Density-matrix bounds for nitroallene (C₃H₃NO₂) as it twists about C1–C3, (6e, 6o)

The model geometry is Cs, with these bond lengths in Å: C1–C2 1.29; C2–C3 1.30; C3–N 1.44; N–O1 1.21; N–O2 1.21; C1–H1, C1–H2 1.08; C3–H3 1.07. Angles: C1–C2–C3 180°, C2–C3–N 121°, O1–N–C3 116°, O2–N–C3 119°, H3–C3–N 114°, H1–C1–C2 122°. Dihedrals: H1–C1–C3–N −89°, C2–C3–N–O1 180°, O2–N–C3–C2 0°, H3–C3–N–O1 0°. From there the two halves turn rigidly about C1–C3, until the dihedral H1–C1–C3–N is θ = 0°, 30°, 60°, 90°, 120°, 150° and 180°. At each point H is the Coulomb Hamiltonian of 6 electrons in the 6 natural orbitals of a singlet CASSCF/6-31G solution, with 19 inner orbitals kept full. This finite model is defined by its integrals in double precision, and its lower bounds say nothing about the continuum.

Orbitals at 90° (main atomic weights):
1: σ(C1–C2); C2 2p 28%, C1 2s 24%, C1 2p 23%
2: σ(C1–H2); C1 2p 52%, H2 1s 33%
3: π(C1–C2); C2 2p 49%, C1 2p 49%
4: π*(C1–C2); C1 2p 51%, C2 2p 46%
5: σ*(C1–H2); H2 1s 44%, C1 2s 31%
6: σ*(C1–C2); C1 2p 39%, C2 2s 29%

E(θ) is H's lowest singlet eigenvalue, in millihartree (mEh) from −319.166 hartree. The correlation energy will mean its depth below the restricted Hartree–Fock solution of H that is reached from Φ, the closed-shell determinant of these orbitals with most weight in that state. How do the lower bounds hold up along this path, and do MP2 or coupled cluster fall below them?

Energy bounds are rounded outwards (lower ones down, upper ones up), and MP2, CCSD and CCSD(T) energies towards E. The bounds' gaps, and the percentages that follow, come from the printed numbers.

⟨H⟩ is linear in the one- and two-electron density matrices (the moments), so its minimum under conditions that every state obeys is a lower bound, here certified in interval arithmetic. The minimizing moments are called the optimum. With annihilators a, occupations n = a†a and their total N, ⟨B†B⟩ ≥ 0 for any linear combination B of monomials aa (D), a†a† (Q) or a†a (G). For aaa (T1) or a†aa (T2), the three-electron terms cancel in ⟨B†B + BB†⟩ ≥ 0. The moments are spin-invariant, and obey the sum rules ⟨X(N − 6)⟩ = ⟨XS_z⟩ = 0 for X = 1 or a†a.

Full CI gives the trial state Ψ, which is numerically exact, so the gaps below are the lower bounds' own slack.
θ | natural occupations | weight of Φ | correlation energy | E ≤
0° | 1.98 1.98 1.89 0.11 0.02 0.02 | 0.93 | 79.5 | 37.919
30° | 1.98 1.98 1.91 0.09 0.02 0.02 | 0.94 | 78.8 | −22.689
60° | 1.98 1.98 1.92 0.08 0.02 0.02 | 0.94 | 76.9 | −62.029
90° | 1.98 1.98 1.93 0.07 0.02 0.02 | 0.95 | 76.2 | −76.021
120° | 1.98 1.98 1.92 0.08 0.02 0.02 | 0.94 | 76.7 | −63.716
150° | 1.98 1.98 1.91 0.09 0.02 0.02 | 0.94 | 78.6 | −25.945
180° | 1.98 1.98 1.89 0.11 0.02 0.02 | 0.93 | 79.8 | 33.577

Lower bounds, with each gap as a share of the correlation energy:
θ | DQ | DQG | DQG+T1 | DQG+T1+T2
0° | −136.6 (220%) | 32.56 (6.7%) | 36.887 (1.3%) | 37.806 (0.14%)
30° | −202.4 (228%) | −27.91 (6.6%) | −23.701 (1.3%) | −22.807 (0.15%)
60° | −246.0 (239%) | −67.06 (6.5%) | −63.017 (1.3%) | −62.149 (0.16%)
90° | −261.2 (243%) | −80.99 (6.5%) | −77.001 (1.3%) | −76.143 (0.16%)
120° | −247.6 (240%) | −68.74 (6.6%) | −64.701 (1.3%) | −63.836 (0.16%)
150° | −205.6 (229%) | −31.15 (6.6%) | −26.950 (1.3%) | −26.063 (0.15%)
180° | −139.8 (217%) | 28.19 (6.8%) | 32.549 (1.3%) | 33.465 (0.14%)
mean seconds | 0.2 | 0.3 | 0.5 | 3.0

Next is the DQG optimum, uncertified. An eigenvalue is the least value of a condition's mean square over B with coefficients of norm 1 (– if above −10⁻⁵).
θ | DQG gap | largest difference from Ψ's occupations | T1 eigenvalue | T2 eigenvalue | gap closed by T1
0° | 5.359 | 0.010 | −0.0037 | −0.0059 | 81%
30° | 5.221 | 0.0082 | −0.0035 | −0.0054 | 81%
60° | 5.031 | 0.0069 | −0.0034 | −0.0052 | 80%
90° | 4.969 | 0.0066 | −0.0033 | −0.0052 | 80%
120° | 5.024 | 0.0069 | −0.0033 | −0.0052 | 80%
150° | 5.205 | 0.0080 | −0.0034 | −0.0053 | 81%
180° | 5.387 | 0.010 | −0.0036 | −0.0059 | 81%

At 0°, Ψ has the leading weights |222000⟩ 0.928, |220200⟩ 0.048, |121101⟩ 0.0047 (digits are occupations of that point's natural orbitals, in order). The DQG optimum violates T1, for example on orbitals 2 [σ(C1–H2)], 3 [π(C1–C2)] and 4 [π*(C1–C2)]. Take B₁ = a₃↑a₂↓a₂↑ and B₂ = a₄↓a₄↑a₃↑ (braces are anticommutators).
rounded mean of | Ψ | DQG
{B₁†, B₁} = n₂↑n₂↓n₃↑ + (1−n₂↑)(1−n₂↓)(1−n₃↑) = 1 − n₂↑ − n₂↓ − n₃↑ + n₂↑n₂↓ + n₂↑n₃↑ + n₂↓n₃↑ | 0.9343 | 0.9333
{B₂†, B₂} = n₃↑n₄↑n₄↓ + (1−n₃↑)(1−n₄↑)(1−n₄↓) | 0.0009 | 0.0000
{B₁†, B₂} = [n₃↑ + (1−n₃↑)]a†₂↑a†₂↓a₄↓a₄↑ = a†₂↑a†₂↓a₄↓a₄↑ | −0.0188 | −0.0277
In the last column B₂ has a mean square of about zero, which by Cauchy–Schwarz leaves no room for such a cross term. For B = B₁ + 21B₂, ⟨B†B + BB†⟩ = 0.9333 + 441×0.0000 − 42×0.0277 = −0.2301, against 0.5416 in Ψ. Alone, this 2×2 block, the better of two tried, gives E ≥ 32.59, closing 0.6% of the gap.

At 90°, Ψ has the leading weights |222000⟩ 0.946, |220200⟩ 0.031, |121101⟩ 0.0038. The DQG optimum violates T1, for example on orbitals 2 [σ(C1–H2)], 5 [σ*(C1–H2)] and 6 [σ*(C1–C2)]. Take B₁ = a₆↓a₆↑a₂↑ and B₂ = a₆↑a₅↓a₂↑.
rounded mean of | Ψ | DQG
{B₁†, B₁} = n₂↑n₆↑n₆↓ + (1−n₂↑)(1−n₆↑)(1−n₆↓) = 1 − n₂↑ − n₆↑ − n₆↓ + n₂↑n₆↑ + n₂↑n₆↓ + n₆↑n₆↓ | 0.0057 | 0.0043
{B₂†, B₂} = n₂↑n₅↓n₆↑ + (1−n₂↑)(1−n₅↓)(1−n₆↑) | 0.0016 | 0.0007
{B₁†, B₂} = −[n₂↑n₆↑ − (1−n₂↑)(1−n₆↑)]a†₆↓a₅↓ = (1 − n₂↑ − n₆↑)a†₆↓a₅↓ | 0.0027 | 0.0029
In the last column the cross term's size exceeds the Cauchy–Schwarz limit √(0.0043×0.0007) = 0.0017. For B = B₁ − 2B₂, ⟨B†B + BB†⟩ = 0.0043 + 4×0.0007 − 4×0.0029 = −0.0045, against 0.0013 in Ψ. Alone, this 2×2 block gives E ≥ −80.93, closing 1.2% of the gap.

That optimum also violates T2, for example on orbitals 4 [π*(C1–C2)], 5 [σ*(C1–H2)] and 6 [σ*(C1–C2)]. Take B₁ = a†₅↓a₆↑a₄↑ and B₂ = a†₅↓a₅↑a₄↑.
rounded mean of | Ψ | DQG
{B₁†, B₁} = n₄↑(1−n₅↓)n₆↑ + (1−n₄↑)n₅↓(1−n₆↑) = n₅↓ − n₄↑n₅↓ + n₄↑n₆↑ − n₅↓n₆↑ | 0.0069 | 0.0033
{B₂†, B₂} = n₄↑n₅↑(1−n₅↓) + (1−n₄↑)(1−n₅↑)n₅↓ | 0.0019 | 0.0003
{B₁†, B₂} = [n₄↑(1−n₅↓) − (1−n₄↑)n₅↓]a†₆↑a₅↑ = (n₄↑ − n₅↓)a†₆↑a₅↑ | −0.0021 | −0.0024
In the last column the cross term's size exceeds the Cauchy–Schwarz limit √(0.0033×0.0003) = 0.0010. For B = B₁ + 2B₂, ⟨B†B + BB†⟩ = 0.0033 + 4×0.0003 − 4×0.0024 = −0.0051, against 0.0061 in Ψ. Alone, this 2×2 block gains next to nothing.

At 180°, where the DQG gap is largest in mEh, Ψ has the leading weights |222000⟩ 0.927, |220200⟩ 0.049, |121101⟩ 0.0047. The DQG optimum violates T1, for example on orbitals 2 [σ(C1–H2)], 3 [π(C1–C2)] and 4 [π*(C1–C2)]. Take B₁ = a₃↑a₂↓a₂↑ and B₂ = a₄↓a₄↑a₃↑.
rounded mean of | Ψ | DQG
{B₁†, B₁} = n₂↑n₂↓n₃↑ + (1−n₂↑)(1−n₂↓)(1−n₃↑) = 1 − n₂↑ − n₂↓ − n₃↑ + n₂↑n₂↓ + n₂↑n₃↑ + n₂↓n₃↑ | 0.9335 | 0.9325
{B₂†, B₂} = n₃↑n₄↑n₄↓ + (1−n₃↑)(1−n₄↑)(1−n₄↓) | 0.0009 | 0.0000
{B₁†, B₂} = [n₃↑ + (1−n₃↑)]a†₂↑a†₂↓a₄↓a₄↑ = a†₂↑a†₂↓a₄↓a₄↑ | −0.0183 | −0.0272
In the last column B₂ has a mean square of about zero, which by Cauchy–Schwarz leaves no room for such a cross term. For B = B₁ + 21B₂, ⟨B†B + BB†⟩ = 0.9325 + 441×0.0000 − 42×0.0272 = −0.2099, against 0.5618 in Ψ. Alone, this 2×2 block gives E ≥ 28.21, closing 0.4% of the gap.

That optimum also violates T2, for example on orbitals 4 [π*(C1–C2)], 5 [σ*(C1–H2)] and 6 [σ*(C1–C2)]. Take B₁ = a†₅↓a₆↑a₄↑ and B₂ = a†₅↓a₅↑a₄↑.
rounded mean of | Ψ | DQG
{B₁†, B₁} = n₄↑(1−n₅↓)n₆↑ + (1−n₄↑)n₅↓(1−n₆↑) = n₅↓ − n₄↑n₅↓ + n₄↑n₆↑ − n₅↓n₆↑ | 0.0068 | 0.0042
{B₂†, B₂} = n₄↑n₅↑(1−n₅↓) + (1−n₄↑)(1−n₅↑)n₅↓ | 0.0015 | 0.0003
{B₁†, B₂} = [n₄↑(1−n₅↓) − (1−n₄↑)n₅↓]a†₆↑a₅↑ = (n₄↑ − n₅↓)a†₆↑a₅↑ | 0.0017 | 0.0021
In the last column the cross term's size exceeds the Cauchy–Schwarz limit √(0.0042×0.0003) = 0.0011. For B = B₁ − 2B₂, ⟨B†B + BB†⟩ = 0.0042 + 4×0.0003 − 4×0.0021 = −0.0030, against 0.0060 in Ψ. Alone, this 2×2 block gains next to nothing.

MP2, CCSD (iterated from the CISD amplitudes) and CCSD(T) are floating-point values for the same H, on the restricted Hartree–Fock solution that Φ relaxes to.
θ | HOMO–LUMO gap (hartree) | MP2 | CCSD | CCSD(T)
0° | 0.56 | 60.6 | 38.28 | 38.15
30° | 0.61 | −1.9 | −22.39 | −22.490
60° | 0.66 | −43.0 | −61.73 | −61.833
90° | 0.68 | −57.5 | −75.72 | −75.830
120° | 0.66 | −44.7 | −63.42 | −63.521
150° | 0.62 | −5.3 | −25.65 | −25.74
180° | 0.55 | 56.5 | 33.92 | 33.80
All the values shown lie above the upper bounds, and so above E.

One point's lower bound and another's upper bound enclose E(0°) − E(90°), which the trial energies put at 113.94.
conditions | at least | at most | width over that
DQG | 32.56 − (−76.021) = 108.581 | 37.919 − (−80.99) = 118.909 | 9.1%
DQG+T1 | 36.887 − (−76.021) = 112.908 | 37.919 − (−77.001) = 114.92 | 1.8%
DQG+T1+T2 | 37.806 − (−76.021) = 113.827 | 37.919 − (−76.143) = 114.062 | 0.21%
DQG proves that 90° is the lowest of these points in this orbital space, whereas DQ cannot rule out 0°, 30°, 60°, 120°, 150° or 180°.